Quantum bond vibrations in a C₁₈H₁₂²⁻ skeleton with one four-membered ring and three six-membered rings

In a Su–Schrieffer–Heeger model without Coulomb terms, 20 π electrons in all, each of spin ½, move on 18 carbon atoms, bonded along 1–2–3–4–5–6–7–8–5, 1–6, 3–12–11–10–9–4, 10–13–14–15–16–17–18–13. The one-electron matrix h has −t on each of the 21 bonds, and each t is the coordinate of its own untruncated oscillator, with the potential (t − 1)²/κ and the quantum ω. In units of an unstrained bond's hopping, κ = 0.8 and ω = 0.05. Enclose the ground energy E, counted from the free oscillators' zero-point energy.

Bounds are rounded outwards (lower ones down, upper ones up), and both terms of a bond's energy are rounded so as to lower it. The tables' gaps come from the printed numbers.

At t = 1, det(x + h) = (x − 1)²(x + 1)²(x¹⁴ − 19x¹² + 139x¹⁰ − 494x⁸ + 882x⁶ − 728x⁴ + 206x² − 4). The occupied Hückel levels are −2.497, −2.207, −1.882, −1.518, −1.235, −1.000, −1.000, −0.712, −0.145, 0.145, which before rounding give −24.099. A Lewis structure that doubles 1–2, 3–12, 4–9, 5–8, 6–7, 10–11, 13–18, 14–15, at t = 1.8, gives E ≤ −8·2.8 = −22.4.

At any geometry the electrons' energy is at least −tr|X| + 2μ, with X = h − μ, and tr|X| ≤ tr(A + XA⁻¹X)/2 for every matrix A > 0. That is quadratic in the t's, so H lies above a set of softened harmonic oscillators. For μ = 0 and a diagonal A, each atom adds −A/2. A bond gains −ct², with c the mean of 1/A on its two atoms, and its ground energy is −c/(1 − κc) + (ω/2)(√(1 − κc) − 1).
A = 2.3, as in McClelland's bound, gives E ≥ −18·1.15 − 21(0.6667 + 0.0049) = −34.8036. Better, take A = 2.2 on the twelve atoms with two bonds and 2.6 on the six atoms with three bonds:
seven bonds of type 2–2: c = 5/11, 1 − κc = 7/11, energy −0.7143 − 0.0051
ten bonds of type 2–3: c = 60/143, 1 − κc = 95/143, energy −0.6316 − 0.0047
four bonds of type 3–3: c = 5/13, 1 − κc = 9/13, energy −0.5556 − 0.0042
So E ≥ −(12·2.2 + 6·2.6)/2 − 7·0.7194 − 10·0.6363 − 4·0.5598 = −34.638.

From above, relaxing the bonds to t = 1 + κp, with p the bond order, moves the levels to −3.56, −3.21, −2.77, −2.22, −1.83, −1.54, −1.52, −1.12, −0.15, 0.15, at an elastic cost of 5.722. From the unrounded levels, that determinant gives E ≤ −29.801, and mixing in states with one phonon and one electron–hole pair gives E ≤ −29.843 (30 ms). The unrounded levels' HOMO–LUMO gap goes from 0.567 to 0.965. The tables give upper minus lower bound relative to the upper bound's gain over Hückel, here 5.744. The choice A = |X|, with μ at the Fermi level, makes the inequality exact at one geometry. At the relaxed one its diagonal is 2.02, 1.92, 2.28, 2.31, 2.07, 2.12, 1.73, 1.78, 1.91, 2.28, 1.98, 1.99, 2.30, 1.99, 2.05, 2.02, 2.05, 1.99. The first two rows are worked above, and the last bound is a separate certificate with a full matrix A.
A | E ≥ | gap
a number | −34.8036 | 86%
by number of bonds | −34.638 | 83%
|X| with every t ≈ 1.46 | no bound: the oscillators are unstable | undefined
|X| at the relaxed geometry | no bound: the oscillators are unstable | undefined
optimized (0.3 s) | −29.999 | 2.7%

The optimized A leaves frequencies of 0.15 to 0.83 times ω. Against the determinant it loses 0.198, 3.5% of that in the potential's minimum and 96.5% in zero-point energy, while the phonon admixture gains 0.042. Uncertified:
bonds | Hückel p | relaxed t | mean t in the lower bound
1–2 | 0.69 | 1.56 | 1.55
1–6 | 0.61 | 1.49 | 1.48
2–3 | 0.51 | 1.40 | 1.40
3–4, 6–7 | 0.50 | 1.40 | 1.39
3–12 | 0.58 | 1.47 | 1.46
4–5 | 0.51 | 1.41 | 1.40
4–9 | 0.60 | 1.47 | 1.47
5–6 | 0.33 | 1.22 | 1.24
5–8 | 0.54 | 1.44 | 1.43
7–8 | 0.52 | 1.43 | 1.44
9–10 | 0.62 | 1.52 | 1.51
10–11 | 0.59 | 1.46 | 1.45
10–13 | 0.38 | 1.27 | 1.28
11–12 | 0.69 | 1.56 | 1.56
13–14, 13–18 | 0.61 | 1.50 | 1.49
14–15, 17–18 | 0.68 | 1.54 | 1.54
15–16, 16–17 | 0.66 | 1.53 | 1.52

one change | range of relaxed t | E ≥, relaxed A | E ≥, optimized A | E ≤ | gap
ω = 0.03 | as above | unstable | −29.923 | −29.826 | 1.7%
ω = 0.3 | as above | unstable | −30.872 | −30.016 | 14%
ω = 0.5 | as above | unstable | −31.501 | −30.128 | 23%
ω = 1 | as above | unstable | −32.927 | −30.350 | 41%
κ = 0.1 | 1.03 to 1.07 | −24.839 | −24.839 | −24.816 | 3.2%
κ = 0.2 | 1.06 to 1.14 | −25.577 | −25.577 | −25.534 | 3.0%
κ = 0.3 | 1.09 to 1.21 | −26.315 | −26.314 | −26.252 | 2.9%
κ = 1.2 | 1.31 to 1.85 | unstable | −32.992 | −32.719 | 3.2%
κ = 1.5 | 1.36 to 2.08 | unstable | −35.278 | −34.880 | 3.7%